Weighted clusters for the spin-1/2 Heisenberg model on a bond-depleted triangular lattice, J = (0.8, 0.4, 0.8, 1)

Spins 1/2 sit on an infinite triangular lattice with 1/6 of its bonds removed. Its 2D cell has four sites (A1, A2, B1, B2), and A1(1,0) is A1 shifted by (1,0) cells. Each cell's ten bonds form four symmetry classes:
class 1, J₁ = 0.8: A1–A1(1,0), A2–A2(1,0) (making chains)
class 2, J₂ = 0.4: A1–B2(0,−1), A1–B2(−1,−1), A2–B1, A2–B1(−1,0) (making chains)
class 3, J₃ = 0.8: B1–B2, B1–B2(1,0) (making chains)
class 4, J₄ = 1: A1–A2, A1–A2(−1,0) (making chains)
H = Σ J Sᵢ·Sⱼ counts each bond once, with ħ = 1. Bound the ground-state energy per site, e.

Bounds are rounded outwards (lower ones down, upper ones up). Unless stated otherwise, gaps and percentages come from the printed numbers.

Let c₁, c₂, c₃, c₄ be the means of ⟨S·S⟩ over each class. Then e = 0.4 c₁ + 0.4 c₂ + 0.4 c₃ + 0.5 c₄. Adding angular momenta shows 2c₃ ≥ −1 on a two-arm star (B1, B2, B2(1,0)), 2c₂ + 2c₃ ≥ −3/2 on a four-arm star (B1, A2, B2, A2(1,0), B2(1,0)), c₁ + 2c₂ ≥ −3/4 on a triangle (A1, A1(1,0), B2(0,−1)) and c₁ + 2c₄ ≥ −3/4 on a triangle (A1, A2, A2(−1,0)). Multiplying by 0.15, 0.05, 0.15 and 0.25 and summing gives e ≥ −0.5250.

Any state bounds e from above. These repeat a unit along the given cell vectors, perhaps with commuting or disjoint gates on top, so that interval arithmetic can evaluate them on the infinite lattice.
optimized unit | repeated by | e ≤
20 unentangled spins | (5,0) (0,1) | −0.2478
twelve spins with 30 commuting gates exp(−iθSᶻSᶻ), one a bond, in local axes | (3,0) (0,1) | −0.3705
one 16-site cluster | (4,0) (0,1) | −0.3827
one 16-site cluster joined by two 4-site gates | (2,1) (2,−1) | −0.3933

For Anderson's cluster bound, spread one cell's total couplings, 1.6 for c₁, 1.6 for c₂, 1.6 for c₃ and 2 for c₄, over the matching terms in a cluster, to make an operator W. Averaged over its symmetry copies, ⟨W⟩ = 4e in the ground state, so e ≥ λ/4 for its lowest eigenvalue λ. The weights can be tuned, and other terms added with weights that cancel over equivalent places, since neither changes that average. These are five of 46 clusters tried with tuned weights, each the best trade-off of bound and simplicity in its size range, except V, picked as a weaker contrast:
I, a class-2 bond with five of its seven neighbours: A1, B2(0,−1), A1(1,0), A2, B2(−1,−1), B1(−1,−1), A1(−1,0)
II, a class-2 bond with its seven neighbours: A1, B2(0,−1), A1(1,0), A2, A2(−1,0), A1(−1,0), B2(−1,−1), B1(−1,−1), B1(0,−1)
III, A1 with its six neighbours and four further sites: A1, A2, A2(−1,0), B1(−1,0), B2(0,−1), B2(−1,−1), B1(−1,−1), A1(1,0), A1(−1,0), B1(0,−1), B1(−2,−1)
IV, A1 with its six neighbours and six further sites: A1, A2, A2(−1,0), B1(−1,0), B2(0,−1), B2(−1,−1), B1(−1,−1), A1(1,0), A1(−1,0), A2(1,0), A2(−2,0), B1(0,−1), B1(−2,−1)
V, a class-1 bond with seven of its eight neighbours and four further sites: A1, A1(1,0), A2, A2(1,0), A2(−1,0), A1(−1,0), A1(2,0), B2(1,−1), B2(−1,−1), A2(2,0), A2(−2,0), B1(0,−1), B1(−1,−1)

The table has certified lower bounds on e, with the number of free weights in brackets. The gap is from a row's best bound to the best trial state's energy, relative to that energy's magnitude, 0.3933.
cluster | sites | bonds by class | equal weights | tuned weights | added pair terms | added four-site terms | gap | seconds
I | 7 | 2+4+2+2 | −0.5608 | −0.4973 (6) | −0.4972 (8) | −0.4972 (29) | 26% | <0.1
II | 9 | 3+4+3+4 | −0.4879 | −0.4468 (10) | −0.4412 (20) | −0.4386 (139) | 12% | 3
III | 11 | 3+6+4+4 | −0.4694 | −0.4353 (5) | −0.4319 (11) | −0.4286 (48) | 9.0% | 0.8
IV | 13 | 5+6+4+6 | −0.4820 | −0.4309 (7) | −0.4270 (19) | not run | 8.6% | 1
V | 13 | 7+4+2+8 | −0.5455 | −0.5352 (7) | −0.5259 (17) | not run | 34% | 1
On IV, tuned weights close 58% of the gap from −0.4820 and added pair terms 4.4%. The 11 sites of III beat the 13 of V by 0.0973.

Number the sites of IV from 1 to 13. Each row's terms share its weight evenly.
for | terms | equal weight | mean in a ground state of that W | tuned weight
c₁ | 1–8, 1–9 | 0.64 | −0.247 | 0.87
c₁ | 2–3 | 0.32 | 0.222 | 0.36
c₁ | 2–10, 3–11 | 0.64 | −0.258 | 0.37
c₂ | 1–5, 1–6 | 8/15 | −0.073 | 0.72
c₂ | 2–4, 3–4 | 8/15 | −0.479 | 0.21
c₂ | 5–8, 6–9 | 8/15 | −0.101 | 0.67
c₃ | 5–7, 6–7 | 0.8 | −0.378 | 1.03
c₃ | 5–12, 6–13 | 0.8 | −0.559 | 0.57
c₄ | 1–2, 1–3 | 2/3 | −0.393 | 1.05
c₄ | 2–8, 3–9 | 2/3 | 0.164 | 0.74
c₄ | 8–10, 9–11 | 2/3 | −0.638 | 0.21
Equal weights let c₄ be −0.638 on 8–10 but 0.164 on the equivalent 2–8. Tuning gives these two terms the weights 0.11 and 0.37, and both means become −0.232 in a mixture of the tuned W's lowest states. For total Sᶻ = 1/2, 3/2, 5/2, 7/2, 9/2, W's lowest levels are −1.7241, −1.7241, −1.7083, −1.2786, −0.7546, and no other sector goes below the least of them. With these rounded weights, interval Cholesky factorization proves W ≥ −1.7242, so e ≥ −0.4311. The table's −0.4309 comes from a separate certificate, with the weights tuned to seven decimals.

That optimum still tells apart operators that the lattice makes equivalent. Added terms equalize the sets (a), (b) and (c) in turn, each the best of up to four tried, using four of the twelve further free weights.
set | added terms | mean just before its turn | weight
(a) | S·S on 4–10, 4–11 | 0.160 | 0.035
(a) | S·S on 5–9, 6–8 | 0.004 | −0.035
(b) | S·S on 1–12, 1–13 | 0.091 | 0.141
(b) | S·S on 7–8, 7–9 | 0.042 | −0.141
(c) | S·S on 2–6, 3–5 | 0.051 | −0.02
(c) | S·S on 4–8, 4–9 | 0.080 | 0.037
(c) | S·S on 5–10, 6–11 | 0.023 | −0.017
The eleven earlier weights are now 0.859, 0.391, 0.35, 0.816, 0.249, 0.535, 1.015, 0.585, 1.139, 0.686, 0.175. With this rounding, W ≥ −1.7151, so e ≥ −0.4288, a gain of 0.0023. With unrounded weights, the three steps bring 51%, 40% and 9% of the gain. The table's −0.4270 comes from a separate certificate, with all 19 free weights tuned to seven decimals.

The best lower bound is the table's entry for IV with added pair terms, whose certificate isn't printed. So −0.4270 ≤ e ≤ −0.3933, which is 0.1455 to 0.1792 below the unentangled state's −0.2478. Diagonalizing 20 sites with periods (5,0) (0,1) gives an uncertified −0.4170.
uncertified mean | optimum of cluster IV | best trial state | difference × coefficient in e
c₁ | −0.2398 | −0.2025 | 0.0149
c₂ | −0.1196 | −0.0521 | 0.0270
c₃ | −0.4410 | −0.4301 | 0.0044
c₄ | −0.2137 | −0.2388 | −0.0126
The last column adds up to 0.0337, which is cluster IV's gap.

Retuning cluster IV, without added terms, at other values of J₃ gives these bounds, beside its uncertified means:
J₃ | e ≥ | c₁ | c₂ | c₃ | c₄
0.2 | −0.3085 | −0.07 | −0.25 | −0.35 | −0.29
0.4 | −0.3463 | −0.13 | −0.20 | −0.40 | −0.27
0.6 | −0.3877 | −0.18 | −0.16 | −0.42 | −0.25
1 | −0.4752 | −0.24 | −0.12 | −0.45 | −0.22
1.2 | −0.5200 | −0.26 | −0.10 | −0.45 | −0.21
1.6 | −0.6107 | −0.28 | −0.09 | −0.46 | −0.20
Used as a trial state at another J₃, the original ground state has energy e + (0.5 c₃)(J₃ − 0.8), which can't be below that row's bound. Since e ≤ −0.3933, J₃ = 1.6 gives c₃ ≥ (−0.6107 + 0.3933)/0.4 ≥ −0.544 and J₃ = 0.2 gives c₃ ≤ (−0.3085 + 0.3933)/(−0.3) ≤ −0.282.